Temple's bound with a proved gap for an open chain of 11 sites in the Hubbard model

The 11 sites have one orbital each, and the 10 bonds are 1–2–…–11. The Hamiltonian is H = −Σ tᵢⱼhᵢⱼ + U Σ nᵢ↑nᵢ↓, where hᵢⱼ = Σσ (c†ᵢσ cⱼσ + h.c.) hops along a bond. The hopping tᵢⱼ is 1.5 on 3–4 and 8–9, and 1 on the other bonds, with U = 1.5.

With six electrons and total spin 0, this finite lattice model has 9,075 multiplets, with energies E₀ ≤ E₁ ≤ …. We bound E₀ from both sides, using only products of the Hamiltonian with vectors.

Bounds are rounded outwards: lower ones (including Temple's ρ) down, and upper ones (the mean energies) up. Differences and percentages come from the printed numbers.

Temple's inequality says that a state with mean energy m and variance σ² gives E₀ ≥ m − σ²/(ρ − m), provided that m < ρ ≤ E₁. It follows from ⟨(H − E₀)(H − ρ)⟩ ≥ 0. A Ritz value for E₁ is an upper bound, so it can't serve as ρ. But the repulsion is positive, so no level Eⱼ falls as U grows, and at U = 0 all are known. The one-electron levels are ±2.1861, ±2.0616, ±1.4142, ±1, ±0.6861 and 0. Listing their occupations from the lowest up, the free singlets begin:

level | occupations | energy
E₀ | 222 | −11.3238
E₁ | 2211 | −10.9096
E₂ | 22101 | −10.5957
E₃ | 2202 | −10.4954
E₄ | 2121 | −10.2622
E₅ | 22011 | −10.1815
E₆ | 1221 | −10.1377
E₇ | 21201 | −9.9483
E₈ | 221001 | −9.9096
E₉ | 22002 | −9.8676
E₁₀ | 2112 | −9.8480
E₁₁ | 12201 | −9.8238
E₁₂ | 1212 | −9.7235
E₁₃–E₁₄ | 21111 | −9.5341

The free E₁ gives ρ = −10.910, but at U = 1.5 the best trial state has m = −10.204083, which is above it. So start from E₁₃ ≥ −9.535 and raise U in steps, with the start and the steps planned from the numerical low spectrum up to the final U. Eⱼ ≥ x means that at most j levels lie below x, so finding i of them in a window under x leaves at most j − i below the window, there and at all larger U. Residuals verify each value to 10⁻⁴ (0.2 s in all, without the planning).

U | known | eigenvalues found below that | conclusion
0.2 | E₁₃ ≥ −9.535 | −9.5483, −9.6438, −9.6817, −9.6917, −9.7139, −9.7733 | E₇ ≥ −9.774
0.4 | E₇ ≥ −9.774 | −9.7875, −9.8318, −9.9328 | E₄ ≥ −9.933
0.6 | E₄ ≥ −9.933 | −9.9678 | E₃ ≥ −9.968
0.75 | E₃ ≥ −9.968 | −9.9728 | E₂ ≥ −9.973
1.15 | E₂ ≥ −9.973 | −9.9868 | E₁ ≥ −9.987

So ρ = −9.987 is valid at U = 1.5, whereas such a chain from E₇ or E₁₂ is estimated to end near −10.28 or −10.16. The trial states are Lanczos vectors grown from the free ground singlet, which has Σ⟨nᵢ↑nᵢ↓⟩ = 2×0.0075 + 2×0.0583 + 2×0.1524 + 2×0.1118 + 2×0.0745 + 0.1213 = 0.9303, and so m ≈ −11.3238 + 1.5×0.9303. The tridiagonal matrix begins with −9.93, −3.73, −3.39, 0.46, −0.34 on its diagonal and 1.14, 2.55, 4.60, 4.87 beside it. Lehmann's bound is Temple's for the vector of the same Krylov space that makes it highest. Widths are shares of the 0.276 that m gains in all.

Lanczos steps | m ≥ E₀ | σ² | ρ − m | Temple | width | Lehmann | width
0 | −9.928 | 1.30 | −0.059 | no bound | – | no bound | –
1 | −10.1319 | 0.201 | 0.1449 | −11.52 | 503% | −11.37 | 449%
2 | −10.166 | 0.125 | 0.179 | −10.87 | 255% | −10.59 | 154%
3 | −10.184 | 0.0589 | 0.197 | −10.49 | 111% | −10.36 | 64%
4 | −10.193 | 0.0463 | 0.206 | −10.42 | 82% | −10.285 | 33%
6 | −10.200 | 0.0124 | 0.213 | −10.259 | 21% | −10.225 | 9.1%
8 | −10.2031 | 0.00348 | 0.2161 | −10.220 | 6.1% | −10.2099 | 2.5%
10 | −10.2038 | 0.000848 | 0.2168 | −10.2078 | 1.4% | −10.2057 | 0.69%
12 | −10.20402 | 0.000231 | 0.21702 | −10.2051 | 0.39% | −10.20452 | 0.18%
15 | −10.2040742 | 0.000036 | 0.2170742 | −10.20425 | 0.064% | −10.204144 | 0.025%
20 | −10.204083 | 0.00000047 | 0.217083 | −10.204086 | 0.0011% | −10.204085 | 0.00072%

Taking E₀ ≈ −10.204083, after four steps the upper bound is off by 0.011 and Temple's by 0.22. The inequality allows the admixed states to sit at ρ, 0.217 above E₀, while their typical excitation energy σ²/(m − E₀) is 0.0463/0.011 ≈ 4.2. The numerical E₁ ≈ −9.761 in place of ρ would narrow Temple's last bracket by a factor of 2.04. Temple's last bound is −10.204086, and Lehmann's best gives −10.204085 ≤ E₀ ≤ −10.204083. This singlet is nondegenerate, with the next at least 0.217083 higher.